Beyond T2 with three-electron density matrices: 1H-tetrazole (CH₂N₄), (8e, 7o)

The model geometry is planar Cs, with these bond lengths in Å: C–N1 1.30; C–N4 1.35; N1–N2 1.33; N2–N3 1.26; N3–N4 1.34; C–H1 1.07; N4–H2 1.01. Angles: N1–C–N4 108°, N3–N4–C 107°, H1–C–N4 125°, H2–N4–C 131°. H is the Coulomb Hamiltonian of 8 electrons in the 7 natural orbitals of a ¹A′ CASSCF/cc-pVDZ solution, with 14 inner orbitals (14 a′) kept full. This finite model is defined by its integrals in double precision, and its lower bounds say nothing about the continuum.

Orbitals (Cs labels; main atomic weights):
1 (a″): π(N3–N4, C–N4); N4 2p 69%, C 2p 16%
2 (a′): σ(N1–N2); N2 2p 44%, N1 2p 44%
3 (a″): π(C–N1, N1–N2); N1 2p 54%, N2 2p 27%
4 (a″): π(N2–N3); N3 2p 44%, N2 2p 28%
5 (a″): π*(N2–N3, N3–N4); N3 2p 42%, N2 2p 35%
6 (a″): π*(C–N1, N1–N2); C 2p 43%, N1 2p 39%
7 (a′): σ*(N1–N2); N1 2p 36%, N2 2p 35%

The determinant Φ with occupations |2222000⟩ lies at −256.7770 hartree. E is H's lowest singlet eigenvalue, in millihartree (mEh) from there, and −E will be called the correlation energy. How much of the gap that the two-electron conditions leave do the four three-electron conditions close, and which of them matter?

Energy bounds are rounded outwards (lower ones down, upper ones up). The gaps and percentages that follow come from the printed numbers, except the last sentence's shares, which are rounded to add up to 100%.

⟨H⟩ is linear in the one- and two-electron density matrices (the moments), so its minimum under conditions that every state obeys is a lower bound, here certified in interval arithmetic. The minimizing moments are called the optimum. With annihilators a, occupations n = a†a and their total N, ⟨B†B⟩ ≥ 0 for any linear combination B of monomials aa (D), a†a† (Q) or a†a (G). For aaa (T1) or a†aa (T2), the three-electron terms cancel in ⟨B†B + BB†⟩ ≥ 0. The moments are spin-invariant, and obey the sum rules ⟨X(N − 8)⟩ = ⟨XS_z⟩ = 0 for X = 1 or a†a.

Full CI (260 ¹A′ functions) gives a state Ψ with the leading weights |2222000⟩ 0.917, |2220200⟩ 0.024, |2202020⟩ 0.011, |2211110⟩ 0.0086, |2022002⟩ 0.0067, |2112011⟩ 0.0058. Ψ proves E ≤ −100.2923 and is numerically exact, so a lower bound's gap to that is its own slack. With two-electron moments alone:
conditions | E ≥ | gap | gap over −E | seconds
DQG | −111.99 | 11.6977 | 12% | 0.2
DQG+T1 | −103.55 | 3.2577 | 3.2% | 0.4
DQG+T1+T2 | −100.827 | 0.5347 | 0.53% | 2.5

T1 and T2 each ask only that a sum of two squares be positive. With three-electron moments as further unknowns, each square can be held positive alone: ⟨B†B⟩ ≥ 0 for B of type aaa (D3) and a†a†a† (Q3), which add up to T1, and a†aa (E3) and a†a†a (F3), which add up to T2. The sum rules, now also with X = a†a†aa, tie the 56 electron triples to the 28 pairs. The unknowns grow from 365 to 3,903, and the new conditions are matrices of these sizes, by spatial symmetry.
operators | a′ | a″
D3, Q3, spin 1/2 | 52 | 60
D3, Q3, spin 3/2 | 20 | 15
E3, F3, spin 1/2 | 158 | 185
E3, F3, spin 3/2 | 72 | 75

Each line below adds some of them to DQG+T1+T2. An eigenvalue is the least value of a condition's mean square over B with coefficients of norm 1, and the last column has those below −10⁻⁵ of the conditions left out, at the optimum found. That optimum is uncertified. Its three-electron moments do not enter ⟨H⟩ and need not be unique, so one violated inequality can sometimes be mended at no cost, even where the whole condition cannot.
added | E ≥ | gap over −E | share of the DQG+T1+T2 gap closed | seconds | eigenvalues
D3 and Q3 | −100.824 | 0.53% | 0.6% | 52 | E3 −0.0032, F3 −0.0034
E3 | −100.537 | 0.24% | 54% | 62 | D3 −0.00001, Q3 −0.00066, F3 −0.0010
F3 | −100.3744 | 0.082% | 85% | 55 | D3 −0.00025, Q3 −0.00002, E3 −0.00049
E3 and F3 | −100.3181 | 0.026% | 95% | 62 | Q3 −0.00001
all four | −100.3162 | 0.024% | 96% | 64 | –

With D3 and Q3, the optimum violates F3, for example on orbitals 3 [π(C–N1, N1–N2)], 4 [π(N2–N3)] and 6 [π*(C–N1, N1–N2)]. Take B₁ = a†₄↑a†₆↑a₃↓, B₂ = a†₄↑a†₆↑a₄↓ and B₃ = a†₃↑a†₄↑a₆↓.
rounded mean of | Ψ | optimum
B₁†B₁ = n₃↓(1−n₄↑)(1−n₆↑) = n₃↓ − n₃↓n₄↑ − n₃↓n₆↑ + n₃↓n₄↑n₆↑ | 0.02581 | 0.02584
B₂†B₂ = (1−n₄↑)n₄↓(1−n₆↑) | 0.00240 | 0.00223
B₃†B₃ = (1−n₃↑)(1−n₄↑)n₆↓ | 0.00083 | 0.00105
B₁†B₂ = (1−n₄↑)(1−n₆↑)a†₃↓a₄↓ | −0.00528 | −0.00522
B₁†B₃ = (1−n₄↑)a†₃↑a†₃↓a₆↓a₆↑ | −0.00433 | −0.00518
B₂†B₃ = (1−n₄↑)a†₃↑a†₄↓a₆↓a₆↑ | 0.00098 | 0.00051
For B = B₁ + 2B₂ + 4B₃, the last column gives ⟨B†B⟩ = 0.02584 + 4×0.00223 + 16×0.00105 − 4×0.00522 − 8×0.00518 + 16×0.00051 = −0.00260, against 0.00861 in Ψ. T2 lets this pass, because the optimum's ⟨BB†⟩ is about 15, which makes up for it. Imposing this 3×3 block alone gains next to nothing.

With E3, the optimum violates F3, for example on orbitals 1 [π(N3–N4, C–N4)], 3 [π(C–N1, N1–N2)] and 4 [π(N2–N3)]. Take B₁ = a†₁↑a†₄↑a₄↓ and B₂ = a†₁↑a†₃↑a₄↓.
rounded mean of | Ψ | optimum
B₁†B₁ = (1−n₁↑)(1−n₄↑)n₄↓ = n₄↓ − n₁↑n₄↓ − n₄↑n₄↓ + n₁↑n₄↑n₄↓ | 0.00043 | 0.00045
B₂†B₂ = (1−n₁↑)(1−n₃↑)n₄↓ | 0.00016 | 0.00004
B₁†B₂ = −(1−n₁↑)n₄↓a†₃↑a₄↑ | −0.00018 | −0.00028
In the last column the cross term's size exceeds the Cauchy–Schwarz limit √(0.00045×0.00004) = 0.00013. For B = B₁ + 2B₂, ⟨B†B⟩ = 0.00045 + 4×0.00004 − 4×0.00028 = −0.00051, against 0.00035 in Ψ. T2 lets this pass, because the optimum's ⟨BB†⟩ is about 0.12, which makes up for it. Imposing this 2×2 block alone gains next to nothing.

The optima can be compared with Ψ. In this selection, n with no arrow counts both spins, and S is an orbital's spin.
rounded mean of | Ψ | all four | DQG+T1+T2 | DQG
n₁ | 1.986 | 1.986 | 1.986 | 1.982
n₂ | 1.975 | 1.975 | 1.974 | 1.970
n₃ | 1.945 | 1.945 | 1.945 | 1.938
n₄ | 1.923 | 1.923 | 1.922 | 1.913
n₅ | 0.083 | 0.083 | 0.084 | 0.093
n₆ | 0.062 | 0.062 | 0.063 | 0.073
n₇ | 0.026 | 0.026 | 0.026 | 0.030
a†₅↑a†₅↓a₄↓a₄↑ | −0.154 | −0.154 | −0.155 | −0.169
a†₆↑a†₆↓a₃↓a₃↑ | −0.105 | −0.105 | −0.105 | −0.113
a†₇↑a†₇↓a₂↓a₂↑ | −0.085 | −0.085 | −0.085 | −0.088
S₃·S₅ | −0.009 | −0.009 | −0.009 | −0.009
S₂·S₇ | −0.007 | −0.007 | −0.007 | −0.008

So −100.3162 ≤ E ≤ −100.2923. The three-electron conditions divide the gap by about 0.5347/0.0239 = 22, for 26 times the run time. What is left is the sum of the certificate's squares in Ψ. In the one found, before rounding, F3 holds 54%, E3 holds 41%, Q3 holds 4% and the others 1%.